Casimir bounds for Fe₁₆ as a 16-site fragment of the simple cubic lattice

Sites 1, 2, 5…12, 15, 16 are Fe³⁺ (s = 5/2); sites 3, 4, 13, 14 are Fe²⁺ (s = 2). H = Σ J Sᵢ·Sⱼ over 26 bonds (model values, cm⁻¹):
J = 30 on 1–2, 1–9, 2–10, 5–6, 5–7, 6–8, 7–8, 7–9, 7–15, 8–10, 8–16, 9–10, 9–11, 10–12, 11–12, 15–16
J = 10 on 1–3, 2–4, 3–4, 3–11, 4–12, 5–13, 6–14, 13–14, 13–15, 14–16
Bound E₀, the lowest of its 1.4×10¹² energies, by splitting H into solvable pieces.

Bounds, including those in the coupled state's steps, are rounded outwards (lower ones down, upper ones up). Gaps, the slack and its shares come from the printed numbers.

If H is a sum of pieces, E₀ is at least the sum of their lowest eigenvalues. S(A) sums the spins on the sites A, so S(A)² = Σ s(s+1) + 2Σ Sᵢ·Sⱼ. Two such spins of sizes a and b, coupled to c (written a ⊗ b → c), have S(A)·S(B) = [c(c+1) − a(a+1) − b(b+1)]/2. Images are under the 16 symmetries generated by (5 15)(6 16), (1 2)(3 4)(5 6)(7 8)(9 10)(11 12)(13 14)(15 16) and (1 5)(2 6)(3 13)(4 14)(7 9)(8 10)(11 15)(12 16).

Minimizing each bond, E₀ ≥ −16×30×(5/2)×(5/2 + 1) − 8×10×2×(5/2 + 1) − 2×10×2×(2 + 1) = −4880. That would need S₇·S(5,8,9,15) = −4×8.75 = −35, below its minimum −27.5.

A star is a site with some of its neighbours. A linear program shares the couplings among stars:
  15 S₇·S(5,8,9,15) ≥ −15×(5/2)×(10 + 1) = −412.5; likewise S₈·S(6,7,10,16), S₉·S(1,7,10,11) and S₁₀·S(2,8,9,12)
  10 S₁·S(2,3,9) ≥ −10×(5/2)×(7 + 1) = −200 [8 images]
  5 S₁·S(2,9) ≥ −5×(5/2)×(5 + 1) = −75 [8 images]
  10 S₃·S₄ ≥ −10×2×(2 + 1) = −60; likewise S₁₃·S₁₄
Pairs in several pieces get their full J: 2×10 + 2×5 = 30 on 1–2; 15 + 10 + 5 = 30 on 1–9; 2×15 = 30 on 7–8, 7–9 (and pairs equivalent by symmetry). So E₀ ≥ −4×412.5 − 8×200 − 8×75 − 2×60 = −3970. Bicliques such as S(1,4)·S(2,3) gain nothing.

Any state's mean energy bounds E₀ from above. A collinear state with 2, 3, 5, 8, 9, 12, 14, 15 down satisfies every bond and gives −16×187.5 − 8×50 − 2×40 = −3480. In a coupled state Sᵢ acts as gᵢS(A) (projection theorem), with g = 1 at first. Joining A to B adds the energy K times the product S(A)·S(B), where K = Σ J gᵢgⱼ over the bonds between them:
  Align S(1,4,10,13) to 9: g = 2/9 for s = 2 and 5/18 for s = 5/2.
  Align S(3,8,14,15) to 9: g = 2/9 for s = 2 and 5/18 for s = 5/2.
  S(1,4,10,13) with S₂, 9 ⊗ 5/2 → 13/2: product (48.75 − 90 − 8.75)/2 = −25, K = 2×30×(5/18) + 10×(2/9) = 170/9, energy −4250/9; g scales by (90 − 25)/48.75 = 4/3 and −1/3.
  S(1,2,4,10,13) with S₁₁, 13/2 ⊗ 5/2 → 9: product (90 − 48.75 − 8.75)/2 = 16.25, K = 0, energy 0; g scales by (48.75 + 16.25)/90 = 13/18 and 5/18.
  S(3,8,14,15) with S₁₆, 9 ⊗ 5/2 → 13/2: product (48.75 − 90 − 8.75)/2 = −25, K = 2×30×(5/18) + 10×(2/9) = 170/9, energy −4250/9; g scales by (90 − 25)/48.75 = 4/3 and −1/3.
  S(1,2,4,10,11,13) with S₁₂, 9 ⊗ 5/2 → 13/2: product (48.75 − 90 − 8.75)/2 = −25, K = 10×(52/243) + 30×(65/243) + 30×(5/18) = 4495/243, energy < −462.44; g scales by (90 − 25)/48.75 = 4/3 and −1/3.
  S(1,2,4,10,11,12,13) with S₇, 13/2 ⊗ 5/2 → 9: product (90 − 48.75 − 8.75)/2 = 16.25, K = 0, energy 0; g scales by (48.75 + 16.25)/90 = 13/18 and 5/18.
  S(3,8,14,15,16) with S₅, 13/2 ⊗ 5/2 → 9: product (90 − 48.75 − 8.75)/2 = 16.25, K = 0, energy 0; g scales by (48.75 + 16.25)/90 = 13/18 and 5/18.
  S(3,5,8,14,15,16) with S₆, 9 ⊗ 5/2 → 13/2: product (48.75 − 90 − 8.75)/2 = −25, K = 30×(5/18) + 30×(65/243) + 10×(52/243) = 4495/243, energy < −462.44; g scales by (90 − 25)/48.75 = 4/3 and −1/3.
  S(3,5,6,8,14,15,16) with S₉, 13/2 ⊗ 5/2 → 9: product (90 − 48.75 − 8.75)/2 = 16.25, K = 0, energy 0; g scales by (48.75 + 16.25)/90 = 13/18 and 5/18.
  S(1,2,4,7,10,11,12,13) with S(3,5,6,8,9,14,15,16), 9 ⊗ 9 → 0: product (0 − 90 − 90)/2 = −90, K > 20.3627, energy < −1832.64.
So E₀ ≤ −2×4250/9 − 2×462.44 − 1832.64 < −3701.9, with S = 0.

method | certified E₀ | relative gap to −3817.4
26 bonds | ≥ −4880.0 | 28%
+ 92 stars | ≥ −3970.0 | 4.0%
+ 13 bicliques | ≥ −3970.0 | 4.0%
+ mixtures of S(A)², S(B)², S(A)·S(B) on pairs, ≤ 6 connected sites, stars or bicliques (0.3 s) | ≥ −3970.0 | 4.0%
SDP, ⟨O†O⟩ ≥ 0 for O linear in the spins (23 moments, <0.1 s) | ≥ −4899.7 | 28%
SDP, O quadratic (861 moments, 1 s) | ≥ −3822.9 | 0.14%
collinear | ≤ −3480.0 | 8.8%
coupled | ≤ −3701.9 | 3.0%
matrix-product state (80 multiplets kept, S = 0, 4 s) | ≤ −3817.4 | 0

Uncertified ⟨Sᵢ·Sⱼ⟩, averaged over images, in the matrix-product state (coupled state in brackets): −7.29 (−6.94) on 1–2, −5.32 (−5.16) on 1–3, −6.82 (−6.69) on 1–9, −4.76 (−3.82) on 3–4, −6.66 (−6.44) on 7–8, −6.41 (−6.46) on 7–9. The last split's slack, −3817.4 + 3970 = 152.6, divides among its pieces by how far their means in that state (from unrounded correlations) exceed their minima:
piece | mean | minimum | share with images
15 S₇·S(5,8,9,15) | −400.6 | −412.5 | 31%
10 S₁·S(2,3,9) | −194.4 | −200 | 29%
5 S₁·S(2,9) | −70.6 | −75 | 23%
10 S₃·S₄ | −47.6 | −60 | 16%
Rounding makes the shares total 99%.